Is there a gap in a qubit chain with the moves 001 ↔ 010 and 101 ↔ 110?

Each site of an infinite chain has the states |0⟩, |1⟩, and H = Σhᵢ, where hᵢ acts on 3 consecutive sites as P₁ + P₂ + (1/2)P₃, with orthogonal projectors on
P₁: 2|001⟩ − 3|010⟩
P₂: |101⟩ + |110⟩
P₃: the span of |011⟩, |100⟩, |111⟩
Bound Δ, the infimum of the positive spectrum over all finite defects and domain walls between zero-energy states.

All bounds are rounded outwards (lower ones down, upper ones up). The percentage width comes from the printed bounds, as does the percentage after “at least”, which is rounded down.

The moves conserve the count N(1). Up to period 3, the repeating pattern on which no term acts is 0.

Upper bounds. H maps a finite defect in such patterns only to other shapes and positions of it, and any positive level among these is at least Δ (z is the Bloch phase per step, tried at ±1). A search of hundreds of defects for low levels gave this example:
- …000 1 000… only hops, in steps of 1. On it 26H = 39 − 12z − 12z⁻¹. At z = 1 this is 15/26.

On 4 sites, h₁+h₂ splits the strings on which it acts into connected classes:
0001 0010 0100: [[8,−12,0], [−12,26,−12], [0,−12,31]]/26, characteristic polynomial 338x³ − 845x² + 487x − 16, eigenvalues 0.0349, 0.827, 1.64
0011 0101 0110 (and 1 more with this spectrum): [[21,−12,0], [−12,31,13], [0,13,26]]/26, characteristic polynomial 104x³ − 312x² + 260x − 57, eigenvalues 0.347, 0.902, 1.75
0111 (and 1 more with this spectrum): 1
1000: 1/2
1011 1101 1110: [[2,1,0], [1,2,1], [0,1,2]]/2, characteristic polynomial (x − 1)(2x² − 4x + 1), eigenvalues (2 − √2)/2, 1, (2 + √2)/2

On 5 sites, h₁+h₂+h₃ has these lowest classes:
00001 00010 00100 01000: [[8,−12,0,0], [−12,26,−12,0], [0,−12,39,−12], [0,0,−12,31]]/26, characteristic polynomial 676x⁴ − 2704x³ + 3365x² − 1349x + 48, eigenvalues 0.0393, 0.742, 1.21, 2.00
00011 00101 00110 01001 01010 01100: [[21,−12,0,0,0,0], [−12,39,13,−12,0,0], [0,13,34,0,−12,0], [0,−12,0,39,−12,0], [0,0,−12,−12,49,13], [0,0,0,0,13,39]]/26, eigenvalues 0.436, 0.802, 1.06, 1.47, …
10000: 1/2
10001 10010 10100 11000: [[21,−12,0,0], [−12,39,−12,0], [0,−12,44,13], [0,0,13,26]]/26, characteristic polynomial (2x − 1)(2x − 3)(676x² − 2028x + 1143), eigenvalues 1/2, (39 − 3√42)/26, 3/2, (39 + 3√42)/26
10011 10101 10110 11001 11010 11100: [[34,−12,0,0,0,0], [−12,44,13,13,0,0], [0,13,39,0,13,0], [0,13,0,34,−12,0], [0,0,13,−12,44,13], [0,0,0,0,13,39]]/26, characteristic polynomial 1352x⁶ − 12168x⁵ + 43602x⁴ − 79287x³ + 76927x² − 37675x + 7289, eigenvalues 0.656, 0.722, 1.33, 1.47, …
10111 11011 11101 11110: [[3,1,0,0], [1,3,1,0], [0,1,3,1], [0,0,1,3]]/2, characteristic polynomial (4x² − 10x + 5)(4x² − 14x + 11), eigenvalues (5 − √5)/4, (7 − √5)/4, (5 + √5)/4, (7 + √5)/4

A short certificate, checked exactly, is M = 0.85{h₁,h₂} + 0.15{h₂,h₃} + {h₁,h₃} + ΣᵢΣ_P aᵢ(P) g(P) Pᵢ ≥ 0, where h = Σg(P) P:
projector | g | a₁, a₂, a₃ | g − Σa
P₁ | 1 | 0, 0.22, 0.5 | 0.28
P₂ | 1 | 0, 0.2, 0.52 | 0.28
P₃ | 1/2 | 0.01, 0.07, 0.14 | 0.28
The anticommutators have total weight 1 at each distance up to 2, as in H², and farther terms commute and have products ≥ 0. So the translates of M add up to at most H² − 0.28H, and Δ ≥ 0.28.

Lower bounds. Let εₘ be the least nonzero level of m consecutive terms with open ends. Terms more than 2 apart commute, so their products are ≥ 0, and ‖h‖ ≤ 1. Squaring the block and adding its translates, as Knabe did, then gives Δ ≥ (mεₘ − 2²)/(m − 2), which no length below makes positive. More flexibly, a semidefinite program makes Σᵢⱼhᵢhⱼ/(m − |i − j|) − γΣhᵢ/m + Y⊗1 − 1⊗Y ≥ 0 on the block, where Y acts on the excited states of m − 1 terms, within each class of strings that they connect. Over all translates Y cancels and only distant products are missing, so H² ≥ γH and Δ ≥ γ.
m | largest matrix | εₘ ≥ | in the class of | unknowns in Y | γ | seconds
3 | 6 | 0.0393 | 00001 | 27 | 0.576923 | 0.05
4 | 10 | 0.0398 | 000001 | – | not run | 0.01
5 | 20 | 0.0399 | 0000001 | – | not run | 0.01
6 | 35 | 0.0399 | 00000001 | – | not run | 0.02
7 | 70 | 0.0399 | 000000001 | – | not run | 0.04
8 | 126 | 0.0399 | 0000000001 | – | not run | 0.08
9 | 252 | 0.0399 | 00000000001 | – | not run | 0.4

What mattered at m = 3. Each version of that inequality is limited by a worst block state (uncertified), whose products at distance 0, 1, … add up to about the best γ, in units of its energy. With Y = 0 it has 1, 54, 45% of its energy on successive terms, whereas Y forces equal shares.
version | % of its energy in the leading parts of h | products by distance | γ
Y = 0 | P₁: 62, P₃: 38 | 0.811, −1.185, 0.149 | none
full | P₃: 87, P₁: 13 | 0.567, 0.277, −0.267 | 0.576923

So 0.576923 ≤ Δ ≤ 15/26, a width of under 0.001% of the upper bound. The level ε₉ ≤ 0.0400, with ≈0, ≈0, ≈0, ≈0, <1, 1, 6, 45, 48% of its energy on successive terms, lies at least 93% below Δ: the ends put it inside the bulk gap.